Order of two Bloch levels at k = (1/2, 0, 1/2) in a rhombohedral lattice with space group R32

A particle in the infinite continuum has H = −∇² + V, with

V = 0.2 C₁ − 0.1 C₂ − 0.05 C₃
C₁ = cos 3z
C₂ = cos(x + z) + cos(y − z) + cos(x − y − z)
C₃ = sin(2x − y) − sin(x − 2y) − sin(x + y)

The coordinates are the phases bᵢ·r of the conventional cell's reciprocal basis, so ∇² = ∂x² + ∂x∂y + ∂y² + 0.1∂z², with energies in units of ħ²b₁²/2m. Reciprocal vectors G = (h, j, l) have integer entries with j + l − h divisible by 3, and |G|² = h² + hj + j² + 0.1l².

At Bloch vector k = (1/2, 0, 1/2), sector A is even under (x, y, z) → (−x, −x + y, −z). Sector B is odd under (−x, −x + y, −z). Bound their lowest levels, E_A and E_B, and Δ = E_B − E_A.

Bounds are rounded outwards (lower ones down, upper ones up), and each term in a sum's upper bound is rounded up. Percentages and bounds on Δ come from the printed numbers.

Term by term V ≥ −(0.2×1 + 0.1×3 + 0.05×3) = −0.65, and subdividing the cell proves V ≥ v = −0.369.

Sector A has symmetrized waves of kinetic energy 0.275, 0.875, 0.975, …, of which nine are needed.

function | kinetic energy t | mean square
f₁ = cos(x/2 + z/2) | 0.275 | 1/2
f₂ = cos(x/2 − 5z/2) | 0.875 | 1/2
f₃ = cos(x/2 − y) cos(3z/2) | 0.975 | 1/4
f₄ = cos(x/2 + 7z/2) | 1.475 | 1/2
f₅ = cos(3x/2 − y − z/2) + cos(x/2 + y − z/2) | 1.775 | 1
f₆ = sin(3x/2 − y − z/2) − sin(x/2 + y − z/2) | 1.775 | 1
f₇ = cos(3x/2 + 3z/2) | 2.475 | 1/2
f₈ = sin(3x/2 − 2y + z/2) + sin(x/2 − 2y − z/2) | 3.275 | 1
f₉ = sin(5x/2 − y + z/2) − sin(3x/2 + y + z/2) | 4.775 | 1

C₁f₁ = (1/2) f₂ + (1/2) f₄
C₂f₁ = (1/2) f₁ + f₃ + (1/2) f₅ + (1/2) f₇
C₃f₁ = (1/2) f₆ − (1/2) f₈ + (1/2) f₉
Vf₁ = −0.05 f₁ + 0.1 f₂ − 0.1 f₃ + 0.1 f₄ − 0.05 f₅ − 0.025 f₆ − 0.05 f₇ + 0.025 f₈ − 0.025 f₉

So f₁ has energy θ = 0.275 − 0.05 = 0.225, and squared couplings (after normalization) w₂ = 0.1² = 0.01, w₃ = 0.1²/2 = 0.005, w₄ = 0.1² = 0.01, w₅ = 0.05²×2 = 0.005, w₆ = 0.025²×2 = 0.00125, w₇ = 0.05² = 0.0025, w₈ = 0.025²×2 = 0.00125 and w₉ = 0.025²×2 = 0.00125. W = V − v is nonnegative with mean 0.319 in f₁, so Cauchy–Schwarz gives W ≥ |Wf₁⟩⟨Wf₁|/⟨f₁, Wf₁⟩ (Aronszajn). This rank-one term lifts the lowest level of −∇² + v from −0.094 to at least E, for any E between that and the next level, 0.506, at which Σ w/(t + v − E) ≤ 0.319²/(E + 0.094) − 0.319. At E = 0.174 the left side is 0.01/0.332 + 0.005/0.432 + 0.01/0.932 + 0.00625/1.232 + 0.0025/1.932 + 0.00125/2.732 + 0.00125/4.232 ≤ 0.0302 + 0.0116 + 0.0108 + 0.0051 + 0.0013 + 0.0005 + 0.0003 = 0.0598 and the right is at least 0.0607, so E_A ≥ 0.174. V averages 0 in f₂, so f₁ + u f₂ has energy (0.225 + 0.2 u + 0.875 u²)/(1 + u²), and u = −0.15 gives E_A ≤ 0.210.

Sector B starts at t = 0.275, 0.875, 0.975, …, of which nine are needed.

function | t | mean square
g₁ = sin(x/2 + z/2) | 0.275 | 1/2
g₂ = sin(x/2 − 5z/2) | 0.875 | 1/2
g₃ = cos(x/2 − y) sin(3z/2) | 0.975 | 1/4
g₄ = sin(x/2 + 7z/2) | 1.475 | 1/2
g₅ = cos(3x/2 − y − z/2) − cos(x/2 + y − z/2) | 1.775 | 1
g₆ = sin(3x/2 − y − z/2) + sin(x/2 + y − z/2) | 1.775 | 1
g₇ = sin(3x/2 + 3z/2) | 2.475 | 1/2
g₈ = cos(3x/2 − 2y + z/2) − cos(x/2 − 2y − z/2) | 3.275 | 1
g₉ = cos(5x/2 − y + z/2) − cos(3x/2 + y + z/2) | 4.775 | 1

C₁g₁ = (1/2) g₂ + (1/2) g₄
C₂g₁ = −(1/2) g₁ + g₃ + (1/2) g₆ + (1/2) g₇
C₃g₁ = (1/2) g₅ + (1/2) g₈ − (1/2) g₉
Vg₁ = 0.05 g₁ + 0.1 g₂ − 0.1 g₃ + 0.1 g₄ − 0.025 g₅ − 0.05 g₆ − 0.05 g₇ − 0.025 g₈ + 0.025 g₉

Here θ = 0.275 + 0.05 = 0.325, and w₂ = 0.1² = 0.01, w₃ = 0.1²/2 = 0.005, w₄ = 0.1² = 0.01, w₅ = 0.025²×2 = 0.00125, w₆ = 0.05²×2 = 0.005, w₇ = 0.05² = 0.0025, w₈ = 0.025²×2 = 0.00125 and w₉ = 0.025²×2 = 0.00125. Now W has mean 0.419, and E = 0.261 lies between −0.094 and 0.506. The sum is 0.01/0.245 + 0.005/0.345 + 0.01/0.845 + 0.00625/1.145 + 0.0025/1.845 + 0.00125/2.645 + 0.00125/4.145 ≤ 0.0409 + 0.0145 + 0.0119 + 0.0055 + 0.0014 + 0.0005 + 0.0004 = 0.0751, against 0.419²/0.355 − 0.419 ≥ 0.0755, so E_B ≥ 0.261. V averages 0 in g₂, so g₁ + u g₂ has energy (0.325 + 0.2 u + 0.875 u²)/(1 + u²), and u = −0.18 gives E_B ≤ 0.308.

So far 0.051 ≤ Δ ≤ 0.134, which already puts A lower. Now let P project on a sector's n functions of least kinetic energy, listed above or not. Ritz's upper bound ignores the rest. Schur's lower bound keeps the couplings to them, but lowers V to −0.369 among them. Aronszajn's lowers W = V + 0.369 ≥ 0 to WP(PWP)⁻¹PW, and also bounds the second level, which Temple's inequality needs.

sector | n | Ritz (upper) | Schur | Aronszajn | Temple | (upper − best lower)/splitting | time
A | 1 | 0.225 | 0.166 | 0.174 | 0.111 | 55% | 5 ms
A | 4 | 0.206 | 0.186 | 0.187 | 0.169 | 21% | 5 ms
A | 9 | 0.1930 | 0.1906 | 0.1907 | 0.1844 | 2.5% | 5 ms
A | 20 | 0.19131 | 0.19095 | 0.19095 | 0.18905 | 0.39% | 6 ms
A | 44 | 0.1909826 | 0.1909805 | 0.1909805 | 0.1909605 | 0.0023% | 11 ms
A | 98 | 0.19098070 | 0.19098067 | 0.19098067 | 0.19098037 | 3.2×10⁻⁵% | 30 ms
B | 1 | 0.325 | 0.252 | 0.261 | 0.160 | 69% | 4 ms
B | 4 | 0.296 | 0.279 | 0.280 | 0.259 | 17% | 4 ms
B | 9 | 0.2857 | 0.2830 | 0.2831 | 0.2740 | 2.8% | 5 ms
B | 20 | 0.28371 | 0.28338 | 0.28338 | 0.28122 | 0.36% | 6 ms
B | 44 | 0.2834125 | 0.2834083 | 0.2834084 | 0.2833600 | 0.0044% | 11 ms
B | 98 | 0.28340859 | 0.28340856 | 0.28340856 | 0.28340813 | 3.2×10⁻⁵% | 29 ms

Hence 0.09242786 ≤ Δ ≤ 0.09242792, and A is lower. Among all the levels at this k (uncertified), E_A is band 1 and E_B is band 2.

First-order perturbation theory gives Δ = 0.1. Second order gives 0.225 − 0.01/0.6 − 0.005/0.7 − 0.01/1.2 − 0.00625/1.5 − 0.0025/2.2 − 0.00125/3 − 0.00125/4.5 ≈ 0.18686 for A, which is provably too low, by about 4.5% of |Δ|. For B it gives 0.325 − 0.01/0.6 − 0.005/0.7 − 0.01/1.2 − 0.00625/1.5 − 0.0025/2.2 − 0.00125/3 − 0.00125/4.5 ≈ 0.28686, which is provably too high, by about 3.7% of |Δ|.

Against E_B ≈ 0.283409, at n = 9 the Ritz value, 0.285654, is 0.002245 too high and the Schur bound, 0.283063, is 0.000346 too low. The omitted part of the state has mean kinetic energy 2.9 and mean potential −0.04 (uncertified), where the bound assumes −0.369. Giving every omitted function the least of their kinetic energies, 2.475, makes the Schur bound 0.282296, which multiplies its error by 3.2. Using the floor −0.65 instead makes the Schur bound 0.282678, which multiplies its error by 2.1.